Lower bounds from smaller clusters, for charges (−2, +3, −2, +3) of masses (5, 3, 1.5, 1)

Four point charges move in continuous three-dimensional space, with H = Σ pᵢ²/2mᵢ + Σᵢ<ⱼ qᵢqⱼ/rᵢⱼ and ħ = 1. Particles 1 to 4 have charges −2, +3, −2, +3 and masses 5, 3, 1.5, 1. E is the bottom of the spectrum, at zero total momentum. Labels such as 12 name groups of particles. Bound E by splitting H.

Bounds are rounded outwards (lower ones down, upper ones up). Gaps, and percentages of them, come from the printed numbers.

If H is split into pieces, E is at least the sum of their ground energies. An attraction −g/r with kinetic energy νk²/2, where the momentum k is conjugate to the separation, has the ground energy −g²/(2ν). An isolated pair has ν = 1/mᵢ + 1/mⱼ:
attracting pairs | g | ν | energy alone
12 | 6 | 8/15 | −33.75
14 | 6 | 1.2 | −15
23 | 6 | 1 | −18
34 | 6 | 5/3 | −10.8

Drop the repulsions (13, 24) and divide each particle's kinetic energy equally among its attractions. Rounded down, the pairs get ν₁₂ = 4/15; ν₁₄ = 0.6; ν₂₃ = 0.5; ν₃₄ = 5/6, so E ≥ −½[36/(4/15) + 36/0.6 + 36/0.5 + 36/(5/6)] = −155.10. Better, particle 1 gives all to 12; 2 gives all to 12; 3 gives 0.83 to 23 and 0.17 to 34; 4 gives 0.56 to 14 and 0.44 to 34. Then ν₁₂ = 8/15; ν₁₄ = 0.56; ν₂₃ = ν₃₄ = 0.5533, and E ≥ −½[36/(8/15) + 36/0.56 + 2 × 36/0.5533] ≥ −130.96.

At zero total momentum p₁ can be eliminated, and any combination Σcₙpₙ with cⱼ − cᵢ = 1 (and c₁ = 0) is conjugate to the separation of i and j. A semidefinite program picks
k₁₂ = p₂ + 0.546p₃ + 0.332p₄, ν₁₂ = 0.489
k₁₄ = 0.117p₂ + 0.275p₃ + p₄, ν₁₄ = 0.823
k₂₃ = −0.198p₂ + 0.802p₃ + 0.194p₄, ν₂₃ = 0.741
k₃₄ = −0.058p₂ − 0.44p₃ + 0.56p₄, ν₃₄ = 0.936
To three decimals, Σνk² is 0.532p₂² + 0.866p₃² + 1.198p₄² + 0.399p₂·p₃ + 0.4p₂·p₄ + 0.399p₃·p₄, and twice the kinetic energy is 0.533p₂² + 0.867p₃² + 1.2p₄² + 0.4p₂·p₃ + 0.4p₂·p₄ + 0.4p₃·p₄. Unrounded, the latter minus the former is positive semidefinite. So E ≥ −½[36/0.489 + 36/0.823 + 36/0.741 + 36/0.936] ≥ −102.21.

A triple can also keep part of a repulsion. Each takes a positive part of the kinetic form, which fixes its three ν (rounded here, with their shares of the isolated values; the rest of each is spent in triples that lack that pair). Its energy is at least inf (hφ)/φ for its Hamiltonian h and any φ > 0 (Barta). Here log φ is a polynomial of 255 terms in compactified distances, and Bernstein expansions verify the infimum. With optimized shares:
124: potential −3.72/r₁₂ − 5.4/r₁₄ + 5.31/r₂₄, with ν₁₂ = 0.3276 (61%), ν₁₄ = 0.6892 (57%), ν₂₄ = 0.3828 (29%). Its pair 14 alone would have −21.15, and the triple is above −21.348.
123: potential −2.28/r₁₂ − 3.24/r₂₃ + 3.36/r₁₃, with ν₁₂ = 0.2048 (38%), ν₂₃ = 0.4137 (41%), ν₁₃ = 0.0601 (6.9%). Its pair 12 alone would have −12.69, and the triple is above −12.811.
234: potential −2.76/r₂₃ − 4.98/r₃₄ + 3.69/r₂₄, with ν₂₃ = 0.5075 (51%), ν₃₄ = 1.2395 (74%), ν₂₄ = 0.2458 (18%). Its pair 34 alone would have −10.00, and the triple is above −10.072.
134: potential −0.6/r₁₄ − 1.02/r₃₄ + 0.64/r₁₃, with ν₁₄ = 0.2163 (18%), ν₃₄ = 0.2833 (17%), ν₁₃ = 0.0066 (0.76%). Its pair 34 alone would have −1.836, and the triple is above −1.874.
So E ≥ −21.348 − 12.811 − 10.072 − 1.874 ≥ −46.11.

From above, the separately calculated fragments 12 + 34 give E ≤ −44.55, which 200 correlated Gaussians don't improve. Relative to that energy:
pieces | E ≥ | gap | seconds
pairs, equal shares | −155.10 | 248% | –
pairs, tuned shares | −130.96 | 194% | –
pairs, mixed momenta | −102.21 | 129% | 0.03
triples | −46.11 | 3.5% | 71
Thus −46.11 ≤ E ≤ −44.55, from the row for triples. Triples close 97% of the gap that pairs leave.

The rest is uncertified. The triples' own trial energies add up to −45.71, so up to about 26% of their gap comes from bounding them, and the rest from the splitting. With the repulsions dropped, the best triples would give about −99.5. The last column is the loss, relative to |E|, of the best splitting without that triple and its copies.
triple | loss without it
124 | 31%
123 | 25%
234 | 22%
134 | 1.4%